An electron in a tetragonal nanocrystal with 14 facets

In nm, the crystal is cut out by x ≤ 2, z ≤ 1 and x + 2z ≤ 3, with their images under all sign changes and the exchange of x and y. Bound the lowest eigenvalue λ of the continuum −∇² with hard walls, and the confinement energy 38.1λ/m meV for an effective mass of m = 0.067 electron masses.

Bounds are rounded outwards (lower ones down, upper ones up). Gaps, percentages and energies in meV come from the printed bounds.

facet | copies | corners | area | distance from (0, 0, 0) | copies×area/distance
x = 2 | 4 | (2, −2, −1/2), (2, 2, −1/2), (2, 2, 1/2), (2, −2, 1/2) | 4 | 2 | 8
z = 1 | 2 | (−1, −1, 1), (1, −1, 1), (1, 1, 1), (−1, 1, 1) | 4 | 1 | 8
x + 2z = 3 | 8 | (1, −1, 1), (2, −2, 1/2), (2, 2, 1/2), (1, 1, 1) | 3√5/2 | 3√5/5 | 20

The volume is 32/3 + 8/3 + 12 = 76/3, and a ball of that volume has a lower level (Faber–Krahn), so λ ≥ 2.973. A trial state that is constant on scaled copies of the surface gives λ ≤ π²Σ(area/distance)/(3×volume) ≈ π²×36.000/(3×25.333), at most 4.676.

The section at height z or −z has the area S = 16 for 0 ≤ z ≤ 1/2 and 36 − 48z + 16z² for 1/2 ≤ z ≤ 1. By Faber–Krahn in the plane it costs at least V = (2.4048255…)²π/S, so the lowest level of −f″ + Vf is a lower bound. With each slab's least V, integrate −f″ + Vf = 3.65f downwards from f(1) = 0:

down to z | largest S | V ≥ | −f′/f
0.95 | 4.840 | 3.75 | 20
0.9 | 5.760 | 3.15 | 9.99
0.85 | 6.760 | 2.68 | 6.63
0.8 | 7.840 | 2.31 | 4.93
0.75 | 9.000 | 2.01 | 3.89
0.7 | 10.24 | 1.77 | 3.17
0.65 | 11.56 | 1.57 | 2.65
0.6 | 12.96 | 1.40 | 2.24
0.55 | 14.44 | 1.25 | 1.90
0.5 | 16.00 | 1.13 | 1.62
0.45 | 16.00 | 1.13 | 1.38
0.4 | 16.00 | 1.13 | 1.18
0.35 | 16.00 | 1.13 | 0.992
0.3 | 16.00 | 1.13 | 0.825
0.25 | 16.00 | 1.13 | 0.671
0.2 | 16.00 | 1.13 | 0.527
0.15 | 16.00 | 1.13 | 0.390
0.1 | 16.00 | 1.13 | 0.259
0.05 | 16.00 | 1.13 | 0.131
0 | 16.00 | 1.13 | 0.0047

With no node and f still growing at the middle, λ ≥ 3.65. Among states even under x → −x, y → −y and z → −z, Liu's Crouzeix–Raviart bound (11372 faces) puts the first two levels above 3.80 and 8.39. Given the second, Lehmann–Goerisch turns each Ritz upper bound into a lower one, here with polynomials on 72 tetrahedra:

degree | functions | lower | upper | gap/upper | time
2 | 93 | 3.99 | 4.11 | 2.9% | 20 ms
3 | 315 | 4.0449 | 4.0490 | 0.10% | 50 ms
4 | 750 | 4.04666 | 4.04746 | 0.020% | 90 ms
6 | 2547 | 4.04704 | 4.04718 | 0.0035% | 0.6 s

With 4.04704 ≤ λ ≤ 4.04718, the energy is 2301.37 to 2301.46 meV, of which Faber–Krahn proves 73% and the slices 90%. The lowest level that is odd under x → −x lies in [6.2927, 6.2948], by the same method, so it is 1276.9 to 1278.3 meV higher. The lowest level that is odd under z → −z lies in [11.9605, 11.9696], by the same method, so it is 4499.9 to 4505.3 meV higher.